Intermediate Hamiltonians for a donor with a Gaussian central cell in two dimensions

In the continuum in two dimensions, H = −½∇² + V(r) in atomic units, with V(r) = −1/r − 0.5e^(−r²). Bound the lowest level E with |m| = 1 and with |m| = 2, by splitting off a solvable Coulomb Hamiltonian H₀ and projecting the rest on N functions. Errors, in brackets, are relative to the binding energy.

Bounds are rounded outwards (lower ones down, upper ones up), and the Sturmians' κ and Z in the safe direction. Errors come from the printed numbers.

Write H = H₀ + W with W > 0. By Cauchy–Schwarz, W ≥ Σ|i⟩(B⁻¹)ᵢⱼ⟨j| for any N functions, where Bᵢⱼ = ⟨i|1/W|j⟩. Bazley takes H₀'s lowest eigenstates, so the levels are bounded below by those of an N×N matrix, but capped at the first level of H₀ that is left out. Ritz's upper bound uses ⟨i|W|j⟩ in place of B⁻¹. Integrals and eigenvalues are enclosed in interval arithmetic, and errors are measured from the middle of a validated node count's interval. The tables give that matrix's lowest eigenvalue, the cap, and the resulting bounds.

For |m| = 1, −0.2564569 < E < −0.2564568, and the next level is between −0.08643 and −0.08642. The base potential −1.3/r leaves W = 0.3/r − 0.5e^(−r²). H₀'s levels begin −169/450, −0.1352 and −169/2450, and its first two reduced radial functions are r^(3/2) e^(−13r/15) and (1 − 26r/75)r^(3/2) e^(−13r/25). In the first, ⟨1/W⟩ ≈ 8.96733, whose inverse 0.111516 replaces ⟨W⟩ ≈ 0.122040. For N = 2, with normalized functions, B ≈ [[8.96733, −2.29574], [−2.29574, 23.3080]] and B⁻¹ ≈ [[0.114401, 0.0112680], [0.0112680, 0.0440136]].
N | matrix's lowest | cap | lower | Ritz | lower, next level
1 | −0.26404 | −0.1352 | −0.2641 (3.0%) | −0.2535 (1.2%) | −0.1352 (56%)
2 | −0.26190 | −169/2450 | −0.2619 (2.1%) | −0.25548 (0.38%) | −0.0905 (4.7%)
3 | −0.26139 | −169/4050 | −0.2614 (1.9%) | −0.25575 (0.28%) | −0.0894 (3.4%)
4 | −0.26118 | −169/6050 | −0.2612 (1.8%) | −0.25585 (0.24%) | −0.0890 (3.0%)
6 | −0.26101 | −169/11250 | −0.2611 (1.8%) | −0.25591 (0.21%) | −0.0888 (2.7%)

Bound Coulomb states are not complete, but the Sturmians Sₙ, which are r^(3/2) e^(−κr) times Laguerre polynomials orthonormal in the weight 1/r, are. With a base −Z/r, they make H₀ + ½κ² diagonal, with entries κ(n + 1.5) − Z for n = 0, 1, …. Projecting W on Sₙ/r then proves E ≥ −½κ² if that diagonal plus B⁻¹ is positive, and no omitted entry is negative. Any Z ≥ 1.3 keeps W positive, and Z is taken about as large as the omitted entries allow. The Ritz column uses its own κ, at which −½κ² is its result. For N = 1, κ = 0.7182 and Z = 1.79 give the entries −0.7127 and 0.0055, and B⁻¹ ≈ 0.712743 lifts the first to 0.000043. For N = 2, κ = 0.71661 and Z = 2.5 give the entries −1.425085, −0.708475 and 0.008135. Then B ≈ [[0.70046275, 0.029852035], [0.029852035, 0.69687767]], and the sum [[0.00515371, −0.0612669], [−0.0612669, 0.729122]] has determinant 4.1×10⁻⁶.
N | κ | Z | lower | Sturmian Ritz | time
1 | 0.7182 | 1.79 | −0.2580 (0.60%) | −0.2531 (1.3%) | 0.1 s
2 | 0.71661 | 2.5 | −0.25677 (0.12%) | −0.25568 (0.30%) | 0.5 s
3 | 0.71638 | 3.2 | −0.25661 (0.060%) | −0.25627 (0.073%) | 0.8 s
4 | 0.7163 | 3.9 | −0.256543 (0.034%) | −0.25635 (0.042%) | 1.1 s
6 | 0.716212 | 5.3 | −0.256480 (0.0090%) | −0.256370 (0.034%) | 1.8 s
From below, one Sturmian beats the best result with six bound states.

For |m| = 2, −0.08033593 < E < −0.08033592, and the next level is between −0.040971 and −0.040970. With the base −1.3/r, H₀'s levels begin −0.1352, −169/2450 and −169/4050, and its first two reduced radial functions are r^(5/2) e^(−13r/25) and (1 − 26r/175)r^(5/2) e^(−13r/35). In the first, ⟨1/W⟩ ≈ 19.26797, whose inverse 0.0518996 replaces ⟨W⟩ ≈ 0.0613418. For N = 2, with normalized functions, B ≈ [[19.2680, −6.46926], [−6.46926, 42.3241]] and B⁻¹ ≈ [[0.0547071, 0.00836200], [0.00836200, 0.0249053]].
N | matrix's lowest | cap | lower | Ritz | lower, next level
1 | −0.0833004 | −169/2450 | −0.0834 (3.8%) | −0.0738 (8.1%) | −0.0690 (68%)
2 | −0.08232 | −169/4050 | −0.0824 (2.6%) | −0.0791 (1.5%) | −0.0423 (3.2%)
3 | −0.08202 | −169/6050 | −0.0821 (2.2%) | −0.07953 (1.0%) | −0.0422 (3.0%)
4 | −0.08188 | −0.02 | −0.0819 (1.9%) | −0.07967 (0.83%) | −0.0421 (2.8%)
6 | −0.08176 | −169/14450 | −0.0818 (1.8%) | −0.07978 (0.69%) | −0.04194 (2.4%)

The deeper base −3.4/r, tuned for N = 6, has the levels −0.9248, −578/1225 and −578/2025. In its lowest state, ⟨1/W⟩ ≈ 0.929529, whose inverse 1.07581 replaces ⟨W⟩ ≈ 1.26612. For N = 2, with normalized functions, B ≈ [[0.929529, −0.304937], [−0.304937, 2.02505]] and B⁻¹ ≈ [[1.13172, 0.170417], [0.170417, 0.519477]].
N | matrix's lowest | cap | lower | Ritz | lower, next level
1 | 0.1510 | −578/1225 | −0.472 (488%) | 0.342 (526%) | −0.472 (1050%)
2 | −0.06083 | −578/2025 | −0.286 (256%) | −0.0505 (37%) | −0.286 (598%)
3 | −0.079532 | −578/3025 | −0.192 (139%) | −0.0787 (2.0%) | −0.192 (369%)
4 | −0.0803635 | −578/4225 | −0.1369 (70%) | −0.080293 (0.053%) | −0.1369 (234%)
6 | −0.0803679 | −0.08 | −0.080368 (0.040%) | −0.080302 (0.042%) | −0.0800 (95%)
The cap sets the lower bound on E at N = 1, 2, 3 and 4.

With Sturmians, the entries are κ(n + 2.5) − Z. For N = 1, κ = 0.40109 and Z = 1.4 give the entries −0.397275 and 0.003815, and B⁻¹ ≈ 0.397288 lifts the first to 0.000013. For N = 2, κ = 0.400905 and Z = 1.8 give the entries −0.7977375, −0.3968325 and 0.0040725. Then B ≈ [[1.2535158, 0.0060457843], [0.0060457843, 1.2604906]], and the sum [[0.0000372, −0.00383], [−0.00383, 0.397]] has determinant 1.0×10⁻⁷.
N | κ | Z | lower | Sturmian Ritz | time
1 | 0.40109 | 1.4 | −0.08044 (0.13%) | −0.080313 (0.029%) | 0.2 s
2 | 0.400905 | 1.8 | −0.080363 (0.034%) | −0.080317 (0.024%) | 0.5 s
3 | 0.400868 | 2.2 | −0.080348 (0.015%) | −0.080321 (0.019%) | 0.8 s
4 | 0.400853 | 2.6 | −0.0803416 (0.0071%) | −0.080325 (0.014%) | 1 s
6 | 0.4008426 | 3.4 | −0.0803374 (0.0018%) | −0.0803311 (0.0060%) | 1.7 s
From below, two Sturmians beat the best result with six bound states.